A bulk exciton with Rashba coupling in both bands

In effective atomic units, H = ½p² + 0.75(σ_xp_y − σ_yp_x) − 0.1(τ_xp_y − τ_yp_x) − 1/r describes the relative motion at zero total momentum, with Pauli matrices σ and τ for the two carriers and no exchange. Enclose E, the lowest level with J_z = L_z + (σ_z + τ_z)/2 = 0, odd parity under x → −x combined with σ_xτ_x and even parity in z, in the 3D continuum.

Bounds are rounded outwards (lower ones down, upper ones up), and each ε up to which W ≥ 0 is proved is rounded down. Gaps and percentages come from the printed numbers.

The mirror parity makes the two helicities opposite, so the couplings subtract. Without the attraction, H₀ has in this sector the lowest band ½p² − √((0.85p_y)² + (0.85p_x)²). Its minimum is at |p| = 0.85, where the energy is E₀ = −0.85²/2 = −0.36125. Below, a label (m, spin) stands for its normalized projection on the mirror sector, so that m = 0 with ↑↓ has the spinor (|↑↓⟩ − |↓↑⟩)/√2.

Absorbing the coupling into a matrix gauge field costs at most (0.7225 + 0.7225)/2, so the diamagnetic inequality gives E ≥ −0.5 − 0.7225 = −1.2225. Giving 0.27p² to the attraction puts its lowest level in this sector, n = 1, at −0.5/0.54. Then the band of H₀ − 0.27p² starts at −0.85²/0.92 = −289/368. Together, E ≥ −1.7113. From above, the trial function e^(−λr) with nℓ, m, spin = 1s, 0, ↑↓ has ⟨H⟩ = 0.5λ² − λ, and λ = 1 gives E ≤ −0.5.

To prove E ≥ ε, show that H − ε has no negative eigenvalue. For a share t of the kinetic energy, write H − ε = [t(p² + λ²)/2 − 1/r] + W. The bracket is diagonal in the Sturmians, which are Coulomb functions with the common exponent λ and ⟨1/r⟩ = 1. Its entries are tλn − 1, with n = radial nodes + ℓ + 1, so only the first few are negative. If W ≥ 0, then W ≥ WP(PWP)⁻¹PW for any projector P (Aronszajn), and with P on a few Sturmians that leaves a finite matrix. For one function φ, with w = ⟨s, Wφ⟩ on each Sturmian s, the determinant changes sign, so that one negative eigenvalue is lifted, if ⟨φ, Wφ⟩ + Σw²/(tλn − 1) < 0. Sturmians left out of a table have w = 0.

Take t = 0.48, λ = 1.5 and ε = −1.24. Then the band of H₀ − 0.24p² starts at −0.85²/1.04 = −289/416. That is at least ε + tλ²/2 = −0.7, so W ≥ 0. For the single Sturmian φ with nℓ, m, spin = 1s, 0, ↑↓,
  Wφ = [0.78/r + 0.115 + 0.75(σ_xp_y − σ_yp_x) − 0.1(τ_xp_y − τ_yp_x)]φ.
The table has each operator's element between s and φ at λ = 1. By scaling, w is their sum with the weights 0.115/1.5 ≈ 0.076667, 0.75 and −0.1, plus 0.78 for s = φ.
s (nℓ, m, spin) | overlap | σ_xp_y − σ_yp_x | τ_xp_y − τ_yp_x | w | tλn − 1 | w²/(tλn − 1)
1s, 0, ↑↓ | 1 | 0 | 0 | 0.8567 | −0.28 | −2.621
2s, 0, ↑↓ | −√2/2 | 0 | 0 | −0.05421 | 0.44 | 0.0067
2p, 1, ↓↓ | 0 | −1 | 1 | −0.8500 | 0.44 | 1.642
The last column and ⟨φ, Wφ⟩ = 0.8567 add up to −0.12 < 0. That lifts the bracket's only negative entry, so E ≥ −1.24.

A mixture φ = Σ c·s does better, at t = 0.4, λ = 1.5 and ε = −1.058. Then the band of H₀ − 0.2p² starts at −0.85²/1.2 = −289/480. That covers ε + tλ²/2 = −0.608. With ⟨X⟩ for ⟨s, Xφ⟩ at λ = 1.5,
  w = ⟨s, Wφ⟩ = 0.9·n·c − 0.067⟨1⟩ + 0.75⟨σ_xp_y − σ_yp_x⟩ − 0.1⟨τ_xp_y − τ_yp_x⟩.
s (nℓ, m, spin) | c | ⟨1⟩ | ⟨σ_xp_y − σ_yp_x⟩ | ⟨τ_xp_y − τ_yp_x⟩ | w | tλn − 1 | w²/(tλn − 1)
1s, 0, ↑↓ | 15 | 10.000 | −7.0000 | 7.0000 | 6.8800 | −0.4 | −118.34
2s, 0, ↑↓ | 0 | −6.2546 | 0 | 0 | 0.41906 | 0.2 | 0.87806
2p, 1, ↓↓ | 7 | 9.3333 | −16.394 | 16.394 | −1.9602 | 0.2 | 19.212
3s, 0, ↑↓ | −1 | −2.00000 | 4.04145 | −4.04145 | 0.86923 | 0.8 | 0.94445
3p, 1, ↓↓ | 0 | −4.6667 | 0 | 0 | 0.31267 | 0.8 | 0.122
3d, 0, ↑↓ | 1 | 2.0000 | −5.7155 | 5.7155 | −2.2922 | 0.8 | 6.5677
4s, 0, ↑↓ | 0 | 1.1547 | 0 | 0 | −0.077365 | 1.4 | 0.00428
4p, 1, ↓↓ | 0 | 0 | 2.0839 | −2.0839 | 1.7713 | 1.4 | 2.2411
4d, 0, ↑↓ | 0 | −0.81650 | 0 | 0 | 0.054706 | 1.4 | 0.00214
4f, 1, ↓↓ | 0 | 0 | −1.8974 | 1.8974 | −1.6128 | 1.4 | 1.8579
Here Σ cw = 86.32 and the last column sums to −86.51. Their total is negative, so E ≥ −1.058.

Now P takes all Sturmians with n ≤ N. The upper bound is Rayleigh–Ritz's in the same shells, with its own λ, and both are checked in interval arithmetic.
N | functions | λ | t | lower | upper | gap/binding | seconds, given λ
1 | 1 | 1.6 | 0.45 | −1.24 | −0.50 | 1.1 | 0.008
2 | 3 | 1.5 | 0.41 | −1.090 | −0.981 | 0.16 | 0.007
3 | 6 | 1.5 | 0.4 | −1.0524 | −1.031 | 0.031 | 0.008
5 | 15 | 1.5 | 0.396 | −1.04561 | −1.04513 | 7.0e-4 | 0.01
7 | 28 | 1.5 | 0.396 | −1.0454591 | −1.0454501 | 1.3e-5 | 0.01
10 | 55 | 1.5 | 0.39 | −1.045456418 | −1.045456398 | 2.9e-8 | 0.01
The binding energy obeys 0.684206398 ≤ E₀ − E ≤ 0.684206418, and relative gaps use its lower end. The earlier lower bounds fall short of the best upper one by 26% (diamagnetic inequality), 97.3% (shared kinetic energy), 28% (one-function projection) and 1.8% (mixture).

Perturbation theory from −1/2 adds −0.7225 (ℓ = 1) at second order. Its total, −1.223, is below the best lower bound by 26% of the binding energy.

Keeping only the lowest angular momenta, at N = 7 and the same λ, with t searched afresh:
max ℓ | its weight in ψ at N = 10 (uncertified) | lower | upper
0 | 0.6211 | −1.23 | −0.49
1 | 0.3369 | −1.080 | −1.001
2 | 0.0345 | −1.0507 | −1.0370
3 | 0.0066 | −1.04613 | −1.0444
4 | 7.4e-4 | −1.045545 | −1.04529

At N = 7 and λ = 1.5, a small t leaves more Sturmians with tλn < 1, and a large t makes W ≥ 0 fail sooner:
t | 1/(tλ) | W ≥ 0 is proved up to ε = | lower
0.04 | 16.7 | −0.4214 | none found
0.1 | 6.67 | −0.5139 | −1.04570
0.2 | 3.33 | −0.6766 | −1.045481
0.396 | 1.68 | −1.0436 | −1.0454591
0.69 | 0.966 | −1.9416 | −1.942

The best Ritz function's moments (uncertified), with the first trial's in brackets, are ⟨1/r⟩ ≈ 1.14 (1.00), ⟨r⟩ ≈ 1.27 (1.50), ⟨σ_xp_y − σ_yp_x⟩ ≈ −1.12 (0), ⟨τ_xp_y − τ_yp_x⟩ ≈ 1.12 (0) and ⟨σ·τ⟩ ≈ −1.63 (−3.00).

Other levels, bounded the same way:
sector | level | lower | upper | level − E ≥ | ≤
J_z = 0, even mirror parity, even in z | 1 | −0.84128 | −0.84127 | 0.20417 | 0.20419
J_z = 1, even in z | 1 | −0.96764 | −0.96763 | 0.07781 | 0.07783
J_z = 2, even in z | 1 | −0.64157 | −0.64155 | 0.40388 | 0.40391

The sector's lowest level of H + g(σ_xp_y − σ_yp_x) is concave in g, and its slope is the mean ⟨σ_xp_y − σ_yp_x⟩. So the chords between lower bounds at ±g and E ≤ −1.045456398 enclose that mean.
g | lower at g | lower at −g | mean ≥ | ≤
0.2 | −1.287154207 | −0.841276470 | −1.21 | −1.02
0.02 | −1.067958302 | −1.023328504 | −1.126 | −1.106
0.002 | −1.047689797 | −1.043226778 | −1.1167 | −1.1148